Where Temple's bound loses for ¹Ag, ³B₃u and ¹B₃u in He₄⁶⁺ (60° rhombus, R = 0.8 bohr)

Two electrons move in the continuum around fixed nuclei: He(1), He(2), He(3) and He(4) go round a rhombus of side R, whose angle at He(1) is 60°, where R = 0.8. In atomic units Ĥ = h₁ + h₂ + 1/r₁₂, with h = −∇²/2 − 2/r_He(1) − 2/r_He(2) − 2/r_He(3) − 2/r_He(4). Energies omit the nuclear repulsion, 5·4/0.8 + 4/1.3856 ≈ 27.887. The point group is D2h, with He(1) at (0.69, 0, 0), He(2) at (0, 0.40, 0), He(3) at (−0.69, 0, 0) and He(4) at (0, −0.40, 0). In each of the sectors ¹Ag (totally symmetric), ³B₃u (transforming like x) and ¹B₃u, the levels are E₀ ≤ E₁ ≤ …, with each multiplet counted once. How is a trial function's residual spread over kinetic energy, and what does weighting it gain?

Bounds are rounded outwards (lower ones and ρ down, upper ones up), and gaps and percentages come from the printed numbers. Gaps, w and w·m are rounded up, and shares of ‖r‖² down.

Certified lower bounds on the levels of h include −10.312 (1ag), −7.286 (1b₃u), −4.821 (2ag), −3.179 (2b₃u) and −2.129 (3b₃u). Their sums bound the levels of Ĥ, as the repulsion is positive. Bazley's projection, 1/r₁₂ ≥ (Q r₁₂ Q)⁻¹ with Q spanned by the pairs of 39 orbitals, restores part of it:

sector | some low configurations without repulsion | Bazley's E₀ ≥ | Bazley's E₁ ≥
¹Ag | (1ag)² −20.624, 1ag 2ag −15.133, (1b₃u)² −14.572 | −19.183 | −14.157
³B₃u | 1ag 1b₃u −17.598, 1ag 2b₃u −13.491, 1ag 3b₃u −12.441 | −16.643 | −12.906
¹B₃u | 1ag 1b₃u −17.598, 1ag 2b₃u −13.491, 1ag 3b₃u −12.441 | −16.223 | −12.867

For a normalized ψ of K symmetrized correlated Gaussians, λ = ⟨Ĥ⟩ is an upper bound and r = (Ĥ − λ)ψ is the residual. If λ < ρ ≤ E₁, then (Ĥ − E₀)(Ĥ − ρ) ≥ 0, which gives Temple's E₀ ≥ λ − ‖r‖²/(ρ − λ). Even with half its kinetic energy, h is certified to stay above −12.8. So with T the electrons' kinetic energy and any s > 0, Ĥ + c ≥ (T + s)/2 for c = 25.6 + s/2. Dividing the product by Ĥ + c discounts the residual's short wavelengths, and gives the weighted bound E₀ ≥ λ − μ(ρ + c)/(ρ − λ) for a certified μ ≥ 2⟨r|(T + s)⁻¹|r⟩. Both norms are rounded up far enough to cover the rounding of λ.

Both norms come from m(t) = ⟨r|exp(−tT)|r⟩, in which kinetic energies above about 1/t are damped: ‖r‖² = m(0), and μ must be at least 2∫exp(−st)m(t)dt over t > 0. That integrand is convex, so trapezoids overestimate it, and any μ ≥ Σ w·m will do. The weight w is exp(−st) times the lengths of the intervals beside t, with 2/s for the unbounded one. Each sector's first table has m for several bases, and that sum for the largest, all rounded up. Its second compares some smaller bases' gaps with their error, estimated by the height δ of their λ above the best one.

¹Ag has ρ = −14.157, s = 5 and c = 28.1:

t | m, K = 8 | m, K = 32 | m, K = 128 | w | w·m
0 | 7.75 | 1.83 | 0.342 | 5.00×10⁻⁶ | 1.71×10⁻⁶
5×10⁻⁶ | not computed | not computed | 0.0310 | 2.00×10⁻⁵ | 6.20×10⁻⁷
2×10⁻⁵ | not computed | not computed | 0.0139 | 9.50×10⁻⁵ | 1.33×10⁻⁶
0.0001 | not computed | 0.248 | 0.00409 | 0.000480 | 1.97×10⁻⁶
0.0005 | 2.49 | 0.121 | 0.00116 | 0.00190 | 2.21×10⁻⁶
0.002 | 0.993 | 0.0479 | 0.000403 | 0.00941 | 3.80×10⁻⁶
0.01 | 0.339 | 0.0104 | 9.43×10⁻⁵ | 0.0457 | 4.31×10⁻⁶
0.05 | 0.0670 | 0.00126 | 1.04×10⁻⁵ | 0.148 | 1.54×10⁻⁶
0.2 | 0.00611 | 0.000121 | 7.98×10⁻⁷ | 0.203 | 1.62×10⁻⁷

The sum is at most 1.77×10⁻⁵. With μ = 1.77×10⁻⁵ and λ = −19.1024320 the gap is 1.77×10⁻⁵·13.943/4.9454320 ≤ 0.0000500, against Temple's 0.342/4.9454320 ≤ 0.0692. So E₀ ∈ [−19.1024820, −19.1024320].

K | λ | δ | ‖r‖² | μ | Temple gap/δ | weighted gap/δ
2 | −18.886 | 0.216 | 18.5 | 0.434 | 18 | 5.9
4 | −19.043 | 0.0594 | 12.7 | 0.130 | 44 | 6.2
8 | −19.081 | 0.0214 | 7.75 | 0.0448 | 74 | 5.9
16 | −19.0977 | 0.00473 | 4.75 | 0.0114 | 203 | 6.8
32 | −19.10182 | 0.000612 | 1.83 | 0.00167 | 605 | 7.7

³B₃u has ρ = −12.906, s = 5 and c = 28.1:

t | m, K = 8 | m, K = 32 | m, K = 128 | w | w·m
0 | 7.21 | 1.81 | 0.333 | 5.00×10⁻⁶ | 1.67×10⁻⁶
5×10⁻⁶ | not computed | not computed | 0.0279 | 2.00×10⁻⁵ | 5.58×10⁻⁷
2×10⁻⁵ | not computed | not computed | 0.0127 | 9.50×10⁻⁵ | 1.21×10⁻⁶
0.0001 | not computed | 0.205 | 0.00367 | 0.000480 | 1.77×10⁻⁶
0.0005 | 2.24 | 0.0684 | 0.00117 | 0.00190 | 2.23×10⁻⁶
0.002 | 0.905 | 0.0302 | 0.000431 | 0.00941 | 4.06×10⁻⁶
0.01 | 0.324 | 0.00996 | 9.98×10⁻⁵ | 0.0457 | 4.57×10⁻⁶
0.05 | 0.0551 | 0.00145 | 1.11×10⁻⁵ | 0.148 | 1.65×10⁻⁶
0.2 | 0.00440 | 0.000106 | 9.82×10⁻⁷ | 0.203 | 2.00×10⁻⁷

The sum is at most 1.80×10⁻⁵. With μ = 1.80×10⁻⁵ and λ = −16.6267763 the gap is 1.80×10⁻⁵·15.194/3.7207763 ≤ 0.0000736, against Temple's 0.333/3.7207763 ≤ 0.0895. So E₀ ∈ [−16.6268499, −16.6267763].

K | λ | δ | ‖r‖² | μ | Temple gap/δ | weighted gap/δ
2 | −16.371 | 0.256 | 18.2 | 0.477 | 21 | 8.2
4 | −16.560 | 0.0668 | 12.4 | 0.138 | 51 | 8.6
8 | −16.607 | 0.0198 | 7.21 | 0.0404 | 98 | 8.4
16 | −16.6227 | 0.00408 | 4.53 | 0.00969 | 299 | 9.7
32 | −16.62623 | 0.000546 | 1.81 | 0.00139 | 891 | 10

¹B₃u has ρ = −12.867, s = 5 and c = 28.1:

t | m, K = 8 | m, K = 32 | m, K = 128 | w | w·m
0 | 8.91 | 2.11 | 0.369 | 5.00×10⁻⁶ | 1.85×10⁻⁶
5×10⁻⁶ | not computed | not computed | 0.0366 | 2.00×10⁻⁵ | 7.32×10⁻⁷
2×10⁻⁵ | not computed | not computed | 0.0158 | 9.50×10⁻⁵ | 1.51×10⁻⁶
0.0001 | not computed | 0.327 | 0.00520 | 0.000480 | 2.50×10⁻⁶
0.0005 | 3.54 | 0.119 | 0.00168 | 0.00190 | 3.20×10⁻⁶
0.002 | 1.43 | 0.0442 | 0.000574 | 0.00941 | 5.41×10⁻⁶
0.01 | 0.423 | 0.0120 | 0.000134 | 0.0457 | 6.13×10⁻⁶
0.05 | 0.0780 | 0.00184 | 1.57×10⁻⁵ | 0.148 | 2.33×10⁻⁶
0.2 | 0.00758 | 0.000163 | 1.35×10⁻⁶ | 0.203 | 2.75×10⁻⁷

The sum is at most 2.40×10⁻⁵. With μ = 2.40×10⁻⁵ and λ = −16.137287 the gap is 2.40×10⁻⁵·15.233/3.270287 ≤ 0.000112, against Temple's 0.369/3.270287 ≤ 0.113. So E₀ ∈ [−16.137399, −16.137287].

K | λ | δ | ‖r‖² | μ | Temple gap/δ | weighted gap/δ
2 | −15.846 | 0.291 | 18.7 | 0.535 | 22 | 9.4
4 | −16.052 | 0.0853 | 13.2 | 0.180 | 49 | 10
8 | −16.110 | 0.0273 | 8.91 | 0.0573 | 101 | 9.9
16 | −16.1318 | 0.00549 | 4.44 | 0.0129 | 248 | 11
32 | −16.13656 | 0.000727 | 2.11 | 0.00187 | 888 | 12

At most 2.72 m(t) of ‖r‖² can lie at kinetic energies T < 1/t, so the rest lies higher. That share is shown for the largest basis, using a lower bound on its ‖r‖². The table also gives the factors by which the error and the two norms fall as K grows, and the enclosure's width relative to the ionization energy (the ion's ground energy, from a separate trial function, less this level's upper bound: −10.311 + 19.102 = 8.791 for ¹Ag, −10.311 + 16.626 = 6.315 for ³B₃u, −10.311 + 16.137 = 5.826 for ¹B₃u).

sector | share of ‖r‖² | K | δ falls by | μ by | ‖r‖² by | width | seconds for the largest basis
¹Ag | 1 − 2.72·0.0310/0.341 ≥ 75% at T > 200000 | 8 → 32 | 35 | 27 | 4.2 | 0.00057% | 37
³B₃u | 1 − 2.72·0.0279/0.332 ≥ 77% at T > 200000 | 8 → 32 | 36 | 29 | 4.0 | 0.0012% | 42
¹B₃u | 1 − 2.72·0.0366/0.367 ≥ 72% at T > 200000 | 8 → 32 | 38 | 31 | 4.2 | 0.0019% | 41